Lowest level of a bridge between two quantum wells with 450 meV barriers

In this cross-section the outer rectangles reach to infinity. The inner columns are 6, 8 and 5 nm wide, and the inner row is 4 nm high.

  1   [2]   3   [4]   5
  6   [7]  [8]  [9]  10
 11  [12]  13  [14]  15

Brackets mark the well material, with V = 0 and effective mass m = 0.025. Elsewhere V = 450 meV and m = 0.067. Bound the lowest level E of −∇·c∇ + V in the plane, where c = (38.1/m) meV·nm², and its binding energy below the continuum of the quantum wells. Then bound the probabilities of some well-occupied rectangles.

Bounds, including those on the binding energy and probabilities, are rounded outwards (lower ones down, upper ones up). Gaps, binding energies and the probabilities' ranges come from the printed bounds.

In meV and nm, c = 1524 in the well and 568.7 outside. Motion along any one column or row costs at least that line's one-dimensional lowest level ε.

line | well widths | ε ≥
column 1, 6, 11 | no well | 450
column 2, 7, 12 | unbounded | 0
column 3, 8, 13 | 4 nm | 169.2
column 4, 9, 14 | unbounded | 0
column 5, 10, 15 | no well | 450
row 1, 2, 3, 4, 5 | 6 nm and 5 nm | 112.2
row 6, 7, 8, 9, 10 | 19 nm | 24.2
row 11, 12, 13, 14, 15 | 6 nm and 5 nm | 112.2

The outermost lines put the continuum's edge between 112.269 and 112.270. With ε as the potential along the other axis, and the smaller c throughout, the adiabatic bound is E ≥ 67.0 by columns and 81.3 by rows. Hard walls around a 6 nm strip give E ≤ 1524×π²/36 ≤ 417.9, too high to show binding.

Hersch's method gives each shared border its own number p, and adds p∫ψ² over that border to the energy on one side and −p∫ψ² on the other, which changes nothing in total. Each rectangle then separates into intervals with these Robin coefficients at their ends (c∂ψ/∂n + pψ = 0), and E is at least the lowest rectangle's level. The table gives each interval's two coefficients and its ground state, with rounded constants and coordinates measured within the rectangle, and adds up the exact levels, each rounded down.

rectangle | x ends: ground state | y ends: ground state | level ≥
1 | (open, −440): exp(0.774x) | (−20, open): exp(−0.0352y) | 450 − 340.5 − 0.8 = 108.7
2 | (440, 370): cos(0.263x − 0.83) | (−70, open): exp(−0.0459y) | 105.3 − 3.3 = 102.0
3 | (−370, −370): cosh(0.657x − 2.6) | (−240, open): exp(−0.422y) | 450 − 245.8 − 101.3 = 102.9
4 | (370, 440): cos(0.294x − 0.69) | (−210, open): exp(−0.138y) | 131.3 − 29.0 = 102.3
5 | (−440, open): exp(−0.774x) | (−40, open): exp(−0.0703y) | 450 − 340.5 − 2.9 = 106.6
6 | (open, −450): exp(0.791x) | (20, 20): cos(0.131y − 0.26) | 450 − 356.2 + 9.7 = 103.5
7 | (450, 110): cos(0.212x − 0.95) | (70, 70): cos(0.149y − 0.30) | 68.7 + 33.9 = 102.6
8 | (−110, 160): sinh(0.0566(8−x) + 0.60) | (240, 240): cos(0.267y − 0.53) | −4.9 + 108.3 = 103.4
9 | (−160, 450): sin(0.0731(5−x) + 0.24) | (210, 210): cos(0.251y − 0.50) | 8.1 + 96.0 = 104.1
10 | (−450, open): exp(−0.791x) | (40, 40): cos(0.183y − 0.37) | 450 − 356.2 + 19.0 = 112.8
11 | (open, −440): exp(0.774x) | (open, −20): exp(0.0352y) | 450 − 340.5 − 0.8 = 108.7
12 | (440, 370): cos(0.263x − 0.83) | (open, −70): exp(0.0459y) | 105.3 − 3.3 = 102.0
13 | (−370, −370): cosh(0.657x − 2.6) | (open, −240): exp(0.422y) | 450 − 245.8 − 101.3 = 102.9
14 | (370, 440): cos(0.294x − 0.69) | (open, −210): exp(0.138y) | 131.3 − 29.0 = 102.3
15 | (−440, open): exp(−0.774x) | (open, −40): exp(0.0703y) | 450 − 340.5 − 2.9 = 106.6

Hence E ≥ 102.0, set by rectangles 2 and 12. Subdividing tightens this. Each row below uses the optimal p on its grid for the lower bound, and Rayleigh–Ritz with piecewise biquadratic functions for the upper one. Those end in exponential tails.

parts per inner side | per open side | numbers p | lower | upper | gap/binding | time
1 | 1 | 22 | 102.8 | 118.6 | 469% | 4 ms
2 | 2 | 104 | 107.8 | 110.5 | 80% | 10 ms
4 | 4 | 448 | 108.59 | 109.12 | 16% | 30 ms
8 | 8 | 1856 | 108.81 | 108.93 | 3.6% | 0.1 s
16 | 17 | 8068 | 108.874 | 108.901 | 0.80% | 0.6 s

It binds by 3.368 to 3.396 meV (the table divides by the first), where the adiabatic bound allows 31.0 and the certificate 10.3.

Add a potential ±v where the ground state has probability P. As a trial state it gives E(±v) ≤ E ± vP, so with E ≤ 108.901, Hersch's lower bounds on E(+v) and E(−v) confine P.

place | v | E(+v) ≥ | E(−v) ≥ | proved range of P | best trial state
2 | 2 | 109.435 | 108.080 | 26.7% to 41.1% | 33.9%
7 | 5 | 109.459 | 108.110 | 11.1% to 15.9% | 13.4%
8 | 5 | 109.093 | 108.509 | 3.8% to 7.9% | 5.7%
the barrier | 5 | 109.354 | 108.266 | 9.0% to 12.7% | 10.9%